Cutting planes from counting electrons and coupling spins: the valence electrons of HS···H···H with H1 1.33 Å from S and 2.07 Å from H4

The reacting complex HS···H···H, with H1 1.33 Å from S and 2.07 Å from H4, in a straight line. We keep 9 electrons in 7 localized ROHF/6-31G orbitals of the doublet, and freeze the other 10. Filled in the mean field: 1 = σ(H1–S), 2 = σ(S–H3), 3 = sp(S), 4 = p(S). Half filled: 5 = s(H4). Empty: 6 = σ*(S–H3), 7 = σ*(H1–S).

H = Σ h_pq E_pq + ½ Σ (pq|rs)(E_pq E_rs − δ_qr E_ps), where E_pq = a_p†a_q + b_p†b_q, and a and b annihilate up and down electrons. Our bounds are for this finite model, defined by these rounded integrals, with h_pq = h_qp, (pq|rs) = (qp|rs) = (rs|pq) and all others zero. Repulsion integrals under 15 were replaced by their mean field. All energies are in millihartree.
h11 = −3714, h22 = −3648, h33 = −3632, h44 = −3339, h55 = −1847, h66 = −2878, h77 = −2932, h12 = −169, h13 = −220, h15 = 116, h16 = −40, h17 = 292, h23 = −221, h25 = 2, h26 = −352, h27 = 42, h35 = 7, h36 = −71, h37 = 91, h56 = 2, h57 = −178, h67 = −60
(11|11) = 605, (11|22) = 358, (11|33) = 369, (11|44) = 389, (11|55) = 218, (11|66) = 350, (11|77) = 542, (22|22) = 606, (22|33) = 369, (22|44) = 390, (22|55) = 150, (22|66) = 541, (22|77) = 349, (33|33) = 574, (33|44) = 452, (33|55) = 145, (33|66) = 382, (33|77) = 380, (44|44) = 464, (44|55) = 154, (44|66) = 377, (44|77) = 376, (55|55) = 624, (55|66) = 149, (55|77) = 224, (66|66) = 529, (66|77) = 340, (77|77) = 531
(12|12) = 16, (13|13) = 24, (14|14) = 27, (16|16) = 16, (17|17) = 141, (23|23) = 24, (24|24) = 27, (26|26) = 140, (27|27) = 16, (34|34) = 79, (36|36) = 46, (37|37) = 45, (46|46) = 19, (47|47) = 19
(11|12) = 21, (11|13) = 33, (11|15) = −22, (11|17) = 56, (11|26) = 62, (11|27) = −28, (11|37) = −62, (11|57) = 21, (22|12) = 21, (22|15) = −18, (22|16) = 28, (22|17) = −61, (22|23) = 33, (22|26) = −51, (22|36) = 62, (22|57) = 20, (33|15) = −21, (33|16) = −16, (33|17) = −89, (33|26) = 92, (33|27) = 15, (33|36) = −23, (33|37) = 21, (33|57) = 25, (33|67) = 24, (44|13) = 20, (44|15) = −20, (44|17) = −69, (44|23) = 21, (44|26) = 72, (44|57) = 22, (55|15) = 24, (55|17) = 44, (55|37) = −18, (55|57) = −49, (66|15) = −17, (66|16) = 19, (66|17) = −59, (66|23) = 15, (66|26) = −62, (66|36) = 41, (66|57) = 20, (77|13) = 15, (77|15) = −16, (77|17) = 68, (77|26) = 61, (77|27) = −20, (77|37) = −42, (77|57) = 20
(13|17) = −15, (13|36) = −16, (13|37) = −28, (14|34) = 23, (14|47) = −19, (17|26) = −24, (17|37) = −16, (23|26) = 15, (23|36) = 28, (23|37) = 16, (24|34) = 23, (24|46) = 19, (26|36) = −16, (34|46) = 15, (34|47) = −15, (36|37) = 19

How far can a lower bound on the energy E of the lowest doublet be raised by linear inequalities that can be derived by hand, with no new matrix conditions? The variational 2-RDM (two-electron reduced density matrix) lower bound, or bootstrap, is a semidefinite program. Its unknowns are the one- and two-body moments (expectation values), and it minimizes ⟨H⟩ under conditions that the true state meets. The moments that it finds, the minimizer, need not be those of any state. They can be taken real, and averaged over spin rotations and the changes of orbitals' signs that leave H unchanged. For an open shell, averaging over rotations makes the program smaller but the bound weaker. We start with the sum rules ⟨N⟩ = 9, ⟨E_pq N⟩ = 9⟨E_pq⟩ and ⟨S²⟩ = ¾, and with ⟨O†O⟩ ≥ 0 for every O that removes two electrons (the P condition), adds two (Q) or moves one (G). At each step we try several further conditions, and keep the cheapest that gains at least two thirds as much as the best.

For orbital 1, say, n1 = E11, m1 = 2 − n1, q1 = n1 − 1, S1 is its spin, and z1, s1 and d1 project on zero, single and double occupation. A configuration lists the number of electrons in each orbital. The upper bound comes from a trial state, here the lowest doublet eigenvector, at −18052.320. Its main configurations, with their weights rounded down, are 2222100 97.1%, 2022120 1.0%, 0222102 1.0%, 2112120 0.13%, 1212102 0.13%, 2202120 0.09%. Numbers are computed in floating point unless they are called proved. Proved bounds are rounded outwards. Unproved energies and gains can be off by 1 in their last digit, as we round them so that they add up. Working uses the printed numbers, an expectation value given without working uses the unrounded moments, and a 0 may be a small number rounded.

Step 1. P, Q and G give −18054.579, which leaves a gap of 2.259. We show a few of the moments, rounded, in units of 10⁻⁴. We mostly pick ones that differ a lot from the trial state's, or that a test below depends on.
moment | meaning | trial state | minimizer
d7 | σ*(H1–S) doubly occupied | 131 | 143
q5 | excess electrons in s(H4) | 3 | 35
m1q5 | holes in σ(H1–S) times excess electrons in s(H4) | 1 | −11
S5·S6 | spin correlation of s(H4) and σ*(S–H3) | 0 | 60
S5·S7 | spin correlation of s(H4) and σ*(H1–S) | 0 | −177
E75 | an electron from s(H4) to σ*(H1–S) | 38 | 109
E71² | a pair from σ(H1–S) to σ*(H1–S) | −2038 | −2087
Against the trial state, the minimizer changes the terms of H that move no electrons by +4.85. Among the others, it saves most on moving an electron from s(H4) to σ*(H1–S) (−1.68), then a pair from σ(H1–S) to σ*(H1–S) (−0.68), then two electrons from σ(H1–S) and σ(S–H3) to σ*(S–H3) and σ*(H1–S) (−0.61).

To find the numbered tests, we scan thousands of simple inequalities at the minimizer, and pick a few that it breaks, favouring short ones with a large estimated gain. For contrast, we sometimes add one that it meets.

(1) An orbital that is empty or doubly occupied acts as a spin ½ (Anderson's pseudospin), which adding a pair flips. W = ¼[(n1 − 1)(n5 − 1) − (E15² + E51²)] is a product of the pseudospins of σ(H1–S) and s(H4). It is ¼ or −¾ if neither is singly occupied, and otherwise 0. So W ≤ ¼(1 − s5).
⟨¼(1 − s5) − W⟩ = ⟨¼ − ¼ q5 − ¼ s5 + ¼ m1q5 + ½ E51²⟩ = 2500 − ¼(35) − ¼(9964) + ¼(−11) + ½(0) = −2.5, which is impossible. The trial state gives 0.5. Mixing in 2.5/3 ≈ 83% of the trial state would repair it, so alone it can close at most that much of the gap.

(2) An odd number of electrons in s(H4) leaves a net spin. With Y = q5 and T = S5 + 2 S7, Y + 2Tz is odd, so its square is at least 1, and averaging over rotations gives 3Y² + 4T² ≥ 3.
⟨Y²⟩ = ⟨1 − s5⟩ = 10000 − 9964 = 36
⟨T²⟩ = ⟨¾ s5 + 3 s7 + 4 S5·S7⟩ = ¾(9964) + 3(12) + 4(−177) = 6801
⟨3Y² + 4T² − 3⟩ = 3(36) + 4(6801) − 30000 = −2688, which is impossible. The trial state gives 154.

A condition's cost is its number of Lagrange multipliers: one for an equation or inequality, and r(r + 1)/2 for each spin block with r rows, which makes 3724 for P, Q and G. Its gain is the rise in the bound when we add it and solve again.
condition | cost | gain
(1) alone | 1 | 0.006
(2) alone | 1 | 0.419
(1) and (2) | 2 | 0.420
(1) for every choice of orbitals | 42 | 0.006
(2) for every choice of orbitals | 42 | 0.445
We keep (2) alone, and the gap falls to 1.840.

Step 2.
moment | meaning | trial state | minimizer
z2 | σ(S–H3) empty | 109 | 115
S1·S5 | spin correlation of σ(H1–S) and s(H4) | 0 | −83
S2·S5 | spin correlation of σ(S–H3) and s(H4) | 0 | 50
S5·S6 | spin correlation of s(H4) and σ*(S–H3) | 0 | 38
E71² | a pair from σ(H1–S) to σ*(H1–S) | −2038 | −2099

(3) The spin of s(H4) can couple to σ(S–H3) only while that holds one electron, and S2·S5 is −¾ in a singlet and ¼ in a triplet. So S2·S5 ≤ ¼ s2.
⟨¼ s2 − S2·S5⟩ = ¼(23) − 50 ≈ −44, which is impossible. The trial state gives 5.8.

(4) While s(H4) holds one electron, the other orbitals have spin 0 or 1, to make ½ in all. Then S5·S = ½(S² + S5² − (S − S5)²) is ¾ or −¼. So S5·S ≤ ¾ s5.
⟨S5·S⟩ = ⟨¾ s5 + S1·S5 + S2·S5 + S3·S5 + S4·S5 + S5·S6 + S5·S7⟩ = ¾(9967) + (−83) + 50 + 9 + 0 + 38 + (−5) ≈ 7484
⟨¾ s5 − S5·S⟩ = ¾(9967) − 7484 = −8.75, which is impossible. The trial state gives 0.1.

(5) The spin of σ(H1–S) can't pair fully with sp(S) and s(H4) at once. They have spin j ≤ 1, and its product with a spin ½ is at least −(j + 1)/2. So S1·(S3 + S5) ≥ −s1.
⟨s1 + S1·S3 + S1·S5⟩ = 24 + (−10) + (−83) = −69, which is impossible. The trial state gives 12.4. So alone it can close at most 69/81.4 ≈ 85% of the gap.

A triangle inequality says that the probabilities of an occupation pattern on three spin orbitals and of its opposite have a nonnegative sum.
condition | cost | gain
(3) alone | 1 | 0.013
(4) alone | 1 | 0.042
(5) alone | 1 | 0.029
(1) alone | 1 | 0.001
(3), (4) and (5) | 3 | 0.063
(4) for every choice of orbitals | 7 | 0.063
(3) for every choice of orbitals | 42 | 0.039
(1) for every choice of orbitals | 42 | 0.001
(5) for every choice of orbitals | 105 | 0.031
all triangle inequalities | 728 | 0.036
We keep (4) alone, and the gap falls to 1.798.

Step 3.
moment | meaning | trial state | minimizer
m2n6 | holes in σ(S–H3) times electrons in σ*(S–H3) | 470 | 500
S1·S5 | spin correlation of σ(H1–S) and s(H4) | 0 | −74
S2·S5 | spin correlation of σ(S–H3) and s(H4) | 0 | 40
S5·S6 | spin correlation of s(H4) and σ*(S–H3) | 0 | 32
E71² | a pair from σ(H1–S) to σ*(H1–S) | −2038 | −2097

(6) The spin of s(H4) can couple to σ*(S–H3) only while that holds one electron. So S5·S6 ≤ ¼ s6.
⟨¼ s6 − S5·S6⟩ = ¼(6) − 32 = −30.5, which is impossible. The trial state gives 3.2.

(7) An odd number of electrons in σ(S–H3), sp(S), p(S) and σ*(S–H3) leaves a net spin. With Y = m2 + m3 + m4 − n6 − 1 and T = S2 + S3 − S4 + S6, Y + 2Tz is odd, so 3Y² + 4T² ≥ 3.
⟨Y²⟩ = ⟨1 − m2 − m3 − m4 + 3 n6 + 2 z2 + 2 z3 + 2 z4 + 2 d6 + 2 m2m3 + 2 m2m4 − 2 m2n6 + 2 m3m4 − 2 m3n6 − 2 m4n6⟩ = 10000 − 254 − 94 − 14 + 3(294) + 2(115) + 2(31) + 2(7) + 2(144) + 2(35) + 2(5) − 2(500) + 2(2) − 2(105) − 2(18) = 9952
⟨T²⟩ = ⟨¾ s2 + ¾ s3 + ¾ s4 + ¾ s6 + 2 S2·S3 − 2 S2·S4 + 2 S2·S6 − 2 S3·S4 + 2 S3·S6 − 2 S4·S6⟩ = ¾(24) + ¾(33) + ¾(1) + ¾(6) + 2(−9) − 2(1) + 2(−2) − 2(0) + 2(−1) − 2(0) = 22
⟨3Y² + 4T² − 3⟩ = 3(9952) + 4(22) − 30000 = −56, which is impossible. The trial state gives 44. So alone it can close at most 56/100 ≈ 56% of the gap.

(8) Let F be the part of H on σ(S–H3), s(H4) and σ*(S–H3), with the mean field of electrons outside (2 in orbital 1, 2 in orbital 3, 2 in orbital 4), which makes h22 = −1481, h55 = −813, h66 = −741, h25 = 2, h26 = 53 and h56 = 2.
Diagonalizing it for each number of electrons and spin that can occur there, and rounding down to eighths, shows that F is at least: (0, 0) 0, (1, ½) −1484.875, (2, 0) −2370, (2, 1) −2147.875, (3, ½) −2883, (3, 3/2) −2335, (4, 0) −2772, (4, 1) −2524.5, (5, ½) −2264.5, (6, 0) −1231.
With X = n2 + n5 + n6 − 3 and T = S2 + S5 + S6, it follows that F ≥ L = −3021.25 − 49 X + 179 X² + 183 T². This is a subsystem constraint.
As plain numbers, the minimizer has ⟨F⟩ = −2878.05, ⟨X⟩ = 0.0068, ⟨X²⟩ = 0.0099 and ⟨T²⟩ = 0.764, so ⟨F − L⟩ = −2878.05 + 3021.25 + 49(0.0068) − 179(0.0099) − 183(0.764) ≈ 1.95, so it holds. The trial state gives 3.78.

condition | cost | gain
(6) alone | 1 | 0.005
(7) alone | 1 | 0.018
(6) and (7) | 2 | 0.025
(6) for every choice of orbitals | 42 | 0.028
(3) for every choice of orbitals | 42 | 0.028
all triangle inequalities | 728 | 0.027
We keep (6) and (7), and the gap falls to 1.773.

Step 4.
moment | meaning | trial state | minimizer
z2 | σ(S–H3) empty | 109 | 115
S1·S5 | spin correlation of σ(H1–S) and s(H4) | 0 | −60
S2·S5 | spin correlation of σ(S–H3) and s(H4) | 0 | 53
S3·S5 | spin correlation of sp(S) and s(H4) | 0 | 10
E71² | a pair from σ(H1–S) to σ*(H1–S) | −2038 | −2096
Against the trial state, the minimizer changes the terms of H that move no electrons by +3.81. Among the others, it saves most on moving a pair from σ(H1–S) to σ*(H1–S) (−0.81), then an electron from s(H4) to σ*(H1–S) (−0.79), then two electrons from σ(H1–S) and σ(S–H3) to σ*(S–H3) and σ*(H1–S) (−0.46).

(9) An odd number of electrons in s(H4) leaves a net spin. With Y = q5 and T = 2 S2 + 2 S4 − S5, Y + 2Tz is odd, so 3Y² + 4T² ≥ 3.
⟨Y²⟩ = ⟨1 − s5⟩ = 10000 − 9969 = 31
⟨T²⟩ = ⟨3 s2 + 3 s4 + ¾ s5 + 8 S2·S4 − 4 S2·S5 − 4 S4·S5⟩ = 3(26) + 3(1) + ¾(9969) + 8(0) − 4(53) − 4(1) ≈ 7342
⟨3Y² + 4T² − 3⟩ = 3(31) + 4(7342) − 30000 = −539, which is impossible. The trial state gives 278. So alone it can close at most 539/817 ≈ 66% of the gap.

(10) Let T = S2 + S3, the spin of σ(S–H3) and sp(S), and R = S − T. They must couple to spin ½, so T·S = ½(S² + T² − R²) is 0 if T² = 0, and otherwise has these ranges: T² = ¾, −¼ to ¾; T² = 2, −½ to 1. So T² − T·S ≥ 0.
⟨T·R⟩ = ⟨S1·S2 + S2·S4 + S2·S5 + S2·S6 + S2·S7 + S1·S3 + S3·S4 + S3·S5 + S3·S6 + S3·S7⟩ = −4 + 0 + 53 + (−1) + 2 + (−10) + 0 + 10 + (−1) + (−1) = 48
With T·S = T² + T·R, ⟨T² − T·S⟩ = ⟨−T·R⟩ = −48, which is impossible. The trial state gives 18.2. So alone it can close at most 48/66.2 ≈ 73% of the gap.

condition | cost | gain
(9) alone | 1 | 0.014
(10) alone | 1 | 0.024
(10) for every choice of orbitals | 21 | 0.029
(3) for every choice of orbitals | 42 | 0.025
(9) for every choice of orbitals | 105 | 0.015
all triangle inequalities | 728 | 0.024
We keep (10) alone, and the gap falls to 1.749.

One more scan finds no promising inequality that differs much from the earlier tests, so we stop.

Erdahl's T1 condition is ⟨O†O + OO†⟩ ≥ 0 for any sum O of products of three annihilators. The three-body terms cancel. T2 is like T1, but for products of a creator followed by two annihilators. T2′ extends T2 by letting each of its two squares add its own single annihilators, on any of the same orbitals, to O.
These four additions cost 5, and close 23% of the gap. Leaving out each addition in turn would lose 0.230, 0.026, 0.042 and 0.024. For comparison, P, Q and G would leave 0.586 with all of T1 at a cost of 6958, or 0.011 with all of T2′ at a cost of 74781. On top of all of T2′, our inequalities would add next to nothing.

For the member of the multiplet with Sz = S, which S₊ annihilates, instead of the average over rotations, P, Q and G alone would cost 10675 and leave an energy gap of 1.069.

For the conditions that we kept, the Lagrange multipliers write H as a constant plus terms with nonnegative expectation values (a sum-of-squares certificate, too long to print). Rounding them and the trial state, checking in exact arithmetic and rounding the result outwards proves −18054.069 ≤ E ≤ −18052.319.
Evaluating the certificate in the trial state shows where the remaining gap is, rounded so as to add up: 0.436 in P, 0.419 in Q, 0.801 in G, 0.044 in (2), 0.035 in (6) and (7) and 0.014 in (10). The other condition has under 0.001.